Band bottom of a rectangular array of quantum dots with plane group p2mm

A particle in the infinite continuum has H = −∇²/(4π²) + V. The cell is spanned by perpendicular vectors of lengths 1 and 1.5. With centres in fractional coordinates, V = −2 in squares of side 0.26 (parallel to the axes) centred at (0.3, 0.3), (0.3, 0.7), (0.7, 0.3) and (0.7, 0.7); V = −1 in squares of side 0.2 (parallel to the axes) centred at (1/4, 0) and (3/4, 0); and V = 0 elsewhere. Bound its least energy E₀.

Bounds are rounded outwards (lower ones down, upper ones up), and each term in a sum's upper bound is rounded up. Percentage widths come from the printed numbers.

The squares fill f = 4×0.26²/1.5 ≈ 0.18027 and 2×0.2²/1.5 ≈ 0.05333 of the cell. So ⟨V⟩ ≈ −0.41387, its variance is σ² ≈ 0.6031, and −2 ≤ E₀ ≤ −0.413. Wave vectors are listed in the reciprocal basis, so exp(2πi G·r) is periodic for integers G = (h, j), and |G|² = h² + (4/9)j². The ground state is periodic, and every wave but the constant has kinetic energy t = |G|² ≥ 4/9. Temple's bound fails, since 4/9 − 2 doesn't exceed ⟨V⟩. Capping all those t at 4/9 lowers H to 4/9 + V minus 4/9 times the projector on the constant. So E is a lower bound if 4/9 + V − E is positive, with harmonic mean at least 4/9. At E = −1.654 that mean is 1/(0.18027/(4/9 − 0.346) + 0.05333/(4/9 + 0.654) + 0.7664/(4/9 + 1.654)) ≈ 0.4454.

The Fourier coefficients are V(G) = Σ V f F S, where F is the product of sin x/x at x = π × side × each Cartesian component of G, and S is the mean of exp(−2πi G·r) over the centres. Let w sum |V(G)|² over a set of equivalent G, so that by Parseval the w total σ². Off the constant, H ≥ t − 2, so by the Schur complement any E below −14/9 with Σ w/(t − 2 − E) ≤ ⟨V⟩ − E is a lower bound. Try E = −1.562, with F and w calculated from unrounded values:

G | count | t | F | S | w | w/(t − 0.438) ≤
(0, 1) | 2 | 4/9 | 0.951, 0.971 | −0.309, 1 | 0.005875 | 0.9117
(1, 0) | 2 | 1 | 0.892, 0.935 | −0.309, 0 | 0.01977 | 0.0352
(1, 1) | 4 | 13/9 | 0.849, 0.908 | 0.095, 0 | 0.003417 | 0.0034
(0, 2) | 2 | 16/9 | 0.814, 0.887 | −0.809, 1 | 0.072224 | 0.0540
(1, 2) | 4 | 25/9 | 0.726, 0.830 | 0.25, 0 | 0.01714 | 0.0074
(2, 0) | 2 | 4 | 0.611, 0.757 | −0.809, −1 | 0.095535 | 0.0269
(0, 3) | 2 | 4 | 0.611, 0.757 | 0.809, 1 | 0.095535 | 0.0269
(2, 1) | 4 | 40/9 | 0.581, 0.735 | 0.25, −1 | 0.0006959 | 0.0002

The remaining 0.293, or 49% of σ², has t ≥ 5 and adds at most 0.0643. The total, 1.1300, is under ⟨V⟩ − E ≥ 1.1481, so E₀ ≥ −1.562, which beats −1.654.

Now keep all waves below t = Λ, and write [g] for a function's matrix in them. Schur's bound subtracts ([V²] − [V]²)/(Λ − 2 − E) from [V]. Capping the kinetic energy at Λ replaces [V] by [1/(Λ + V − E)]⁻¹ − Λ + E, since a positive g is at least [1/g]⁻¹. Either way, E is a lower bound if t plus that matrix has no eigenvalue below E.

waves | Λ | Ritz (upper) | Schur | capped | width/(⟨V⟩ − E₀) | time
1 | 4/9 | −0.41 | −1.95 | −1.66 | 635% | 3 ms
9 | 16/9 | −0.44 | −1.18 | −0.99 | 279% | 4 ms
27 | 52/9 | −0.570 | −0.689 | −0.663 | 47% | 5 ms
65 | 136/9 | −0.606 | −0.624 | −0.623 | 8.6% | 9 ms
199 | 388/9 | −0.6097 | −0.6134 | −0.6132 | 1.8% | 48 ms
599 | 128 | −0.61079 | −0.61143 | −0.61142 | 0.32% | 0.6 s

So −0.61142 ≤ E₀ ≤ −0.61079. The table's percentages take ⟨V⟩ − E₀ as 0.19692. From 65 waves on, the width falls about as Λ^−1.5. The Ritz state has kinetic energy 0.23, and 41% and 2.0% of its weight in the two sets of squares, which fill 18% and 5.3%.

Second-order perturbation theory has Σw/t ≈ 0.01322 + 0.01977 + 0.00237 + 0.04063 + 0.00617 + 0.02388 + 0.02388 + 0.00016, plus at most 0.0586. Its energy, in [−0.603, −0.543], is provably too high.

At other strengths:

V scaled by | ⟨V⟩ | capped, one wave | E₀ from 199 waves
−1 | 0.414 | 0.085 | [0.3011, 0.3026]
0.25 | −0.103 | −0.236 | [−0.1139, −0.1136]
1 | −0.414 | −1.654 | [−0.6132, −0.6097]
4 | −1.655 | −7.640 | [−4.704, −4.649]